A particle in a convex hexagon

The vertices are A(0, 0), B(2, 0), C(9, 6), D(7, 7), E(2, 7) and F(0, 1). Bound the lowest eigenvalue λ of the continuum −∇² with hard walls.

Bounds are rounded outwards (lower ones down, upper ones up), and mean energies are rounded up. Gaps and errors come from the printed bounds.

Each side has a linear function d that vanishes on it, and a point's distance from it is d/|∇d|.

side | function | length | value at (4, 5) | length/distance
AB | d₁ = y | 2 | 5 | 2/5
BC | d₂ = 7y + 12 − 6x | √85 | 23 | 85/23
CD | d₃ = 21 − x − 2y | √5 | 7 | 5/7
DE | d₄ = 7 − y | 5 | 2 | 5/2
EF | d₅ = 3x + 1 − y | 2√10 | 8 | 5/2
FA | d₆ = x | 1 | 4 | 1/4

The area is S = 35, the perimeter P = 25.780, and the last column adds up to Q = 10.060. As d₂ + 5d₄ + 2d₅ = 49, the inradius is R ≤ 49/(√85 + 5 + 2√10) ≤ 2.386. With j = 2.4048255… the first zero of J₀, the classical inequalities for convex regions give:

name | inequality | bound
Hersch | λ ≥ (π/2R)² | 0.4334
Makai | λ ≥ (πP/4S)² | 0.3346
Faber–Krahn | λ ≥ πj²/S | 0.5190
Pólya–Szegő | λ ≤ j²Q/2S | 0.8312
Pólya | λ ≤ (πP/2S)² | 1.339

Next, |∇ψ|² = (1/13)(2∂xψ + 3∂yψ)² + (1/13)(3∂xψ − 2∂yψ)². The longest chords in these directions are (7/3)×(2, 3) (between B and (20/3, 7)) and (49/32)×(3, −2) (between E and (211/32, 63/16)). On a chord t×v, the squared derivative along v costs at least π²/t², so λ ≥ π²(9/637 + 1024/31213) ≥ 0.4632.

Barta's bound is the infimum of −∇²φ/φ for a positive φ. With φ = d₂ d₃^0.4 d₄^0.5 d₅^0.9 d₆^0.1 that ratio is

1.2/d₃² + 0.25/d₄² + 0.9/d₅² + 0.09/d₆² + 6.4/(d₂d₃) + 7/(d₂d₄) + 45/(d₂d₅) + 1.2/(d₂d₆) − 0.8/(d₃d₄) + 0.72/(d₃d₅) + 0.08/(d₃d₆) − 0.9/(d₄d₅) − 0.54/(d₅d₆).

Exact Bernstein coefficients on 20 triangles show it to be at least 0.43. At (3.5, 5), where d = (5, 26, 7.5, 2, 6.5, 3.5), it is 0.4309. This bound is below Faber–Krahn's.

Crouzeix–Raviart elements prove λ₂ ≥ 1.27, so Temple's bound is mean − variance/(1.27 − mean). The trial states are d₁d₂d₃d₄d₅d₆ times a polynomial. The mean energy and variance below belong to the polynomial that is best for Temple, and Rayleigh's upper bound has its own.

degree | terms | mean | variance | Temple | Rayleigh | gap/Rayleigh | time
0 | 1 | 0.8369 | 0.447 | no bound | 0.8369 | – | 6 ms
1 | 3 | 0.7249 | 0.09835 | 0.5444 | 0.7180 | 24% | 7 ms
2 | 6 | 0.71443 | 0.0622 | 0.6024 | 0.7098 | 15% | 9 ms
4 | 15 | 0.7157 | 0.0299 | 0.6617 | 0.7069 | 6.4% | 20 ms
6 | 28 | 0.71376 | 0.0198 | 0.6781 | 0.7062 | 4.0% | 30 ms
8 | 45 | 0.71224 | 0.01493 | 0.6854 | 0.70592 | 2.9% | 40 ms

Lehmann–Goerisch with 871 quintic finite-element functions gives 0.7057465 ≤ λ ≤ 0.7057467. Measured from the latter, Temple's error at degree 8 is about 120 times Rayleigh's. At F, with 161.6°, ψ grows as r^1.11, but these polynomials as r².